Three strictly correlated electrons in a dot of 10 squares

In the continuous plane, the density ρ is constant on unit squares, listed with their lowest corners: A (0,0) 0.75, B (1,0) 0.4, C (2,0) 0.2, D (0,1) 0.5, E (1,1) 0.25, F (2,1) 0.15, G (3,1) 0.1, H (0,2) 0.35, J (1,2) 0.2, K (2,2) 0.1. Pairs at distance d repel with w = 1/d. V is the least mean repulsion of any plan, a joint distribution of the 3 positions with density ρ.

Bounds on V are rounded outwards (lower ones down, upper ones up). Gaps come from the printed numbers.

With ∫rρ = (3.55, 3.8) and ∫r²ρ = 13.500, the mean d² of a pair is at most (13.500 − 27.043/3) ≈ 4.486, which would need a fixed centre of mass. As w is falling and convex in d², V ≥ 1.416.

A plan on cell centres becomes a continuous one, with the same distances, when all particles slide together across their cells. This one gives V ≤ 1.798:
probability | cells | d² | repulsion, rounded
0.15 | ABJ | 1, 5, 4 | 1.000 + 0.447 + 0.500 = 1.947
0.1 | ACD | 4, 1, 5 | 0.500 + 1.000 + 0.447 = 1.947
0.1 | ACH | 4, 4, 8 | 0.500 + 0.500 + 0.354 = 1.354
0.15 | ADF | 1, 5, 4 | 1.000 + 0.447 + 0.500 = 1.947
0.25 | AEH | 2, 4, 2 | 0.707 + 0.500 + 0.707 = 1.914
0.1 | BDG | 2, 5, 9 | 0.707 + 0.447 + 0.333 = 1.487
0.05 | BDJ | 2, 4, 2 | 0.707 + 0.500 + 0.707 = 1.914
0.1 | BDK | 2, 5, 5 | 0.707 + 0.447 + 0.447 = 1.601

For a lower bound, take any plan and round each coordinate up or down at random, independently and without bias, to a mesh of spacing h. That adds a variance of h²/6 on average, so if w″ ≤ κ the repulsion rises by at most κh²/6 for each pair and axis, or κh² in all. Lowering 1/d to (3c² − d²)/(2c³) for d < c makes κ = 2/c³. Whatever the plan, each cell's weight goes equally to its corners, giving node occupations m. So for any potential u on the nodes, the rounded plan costs at least the mesh bound, Σmu + min(repulsion − Σu), minimized over all their configurations. For h = 1 and c = 2.1, with an optimal u rounded:
y = 0, x = 0, 1, 2, 3: m = 0.1875, 0.2875, 0.15, 0.05; u = 0.373, 0.54, 0.444, 0.219
y = 1, x = 0, 1, 2, 3, 4: m = 0.3125, 0.475, 0.25, 0.1125, 0.025; u = 0.549, 0.734, 0.62, 0.33, 0.034
y = 2, x = 0, 1, 2, 3, 4: m = 0.2125, 0.325, 0.175, 0.0875, 0.025; u = 0.452, 0.629, 0.521, 0.262, 0
y = 3, x = 0, 1, 2, 3: m = 0.0875, 0.1375, 0.075, 0.025; u = 0.228, 0.339, 0.262, 0.075
Rounded down, Σmu is 1.5185 and the minimum is −0.1217, with particles at (1, 1), (1, 1) and (3, 3).

Finer meshes, with upper bounds from sliding plans across cells of side h (the best of which stands for V in gap/V), give
h | nodes | c | mesh bound | κh², rounded up | V ≥ | V ≤ | gap/V | time
1 | 18 | 2.1 | 1.396 | 0.216 | 1.180 | 1.798 | 38% | 0.02 s
1/2 | 55 | 1.7 | 1.530 | 0.102 | 1.428 | 1.643 | 13% | 0.04 s
1/3 | 112 | 1.6 | 1.558 | 0.055 | 1.503 | 1.621 | 7.3% | 0.2 s
1/4 | 189 | 1.6 | 1.562 | 0.031 | 1.531 | 1.613 | 5.1% | 0.8 s
1/6 | 403 | 1.5 | 1.579 | 0.017 | 1.562 | 1.608 | 2.9% | 9 s

Averages over the finest plan (uncertified):
one electron in | the others' centre | nearest neighbour
A, around (0.5, 0.5) | (1.5, 1.6) | 1.5
B, around (1.5, 0.5) | (0.9, 1.7) | 1.5
C, around (2.5, 0.5) | (0.7, 1.5) | 1.9
D, around (0.5, 1.5) | (1.7, 1.1) | 1.5
E, around (1.5, 1.5) | (0.8, 1.1) | 1.5
F, around (2.5, 1.5) | (0.6, 1.1) | 1.9
G, around (3.5, 1.5) | (0.7, 1.1) | 2.6
H, around (0.5, 2.5) | (1.3, 0.8) | 1.8
J, around (1.5, 2.5) | (1.0, 0.7) | 1.8
K, around (2.5, 2.5) | (0.7, 0.8) | 2.2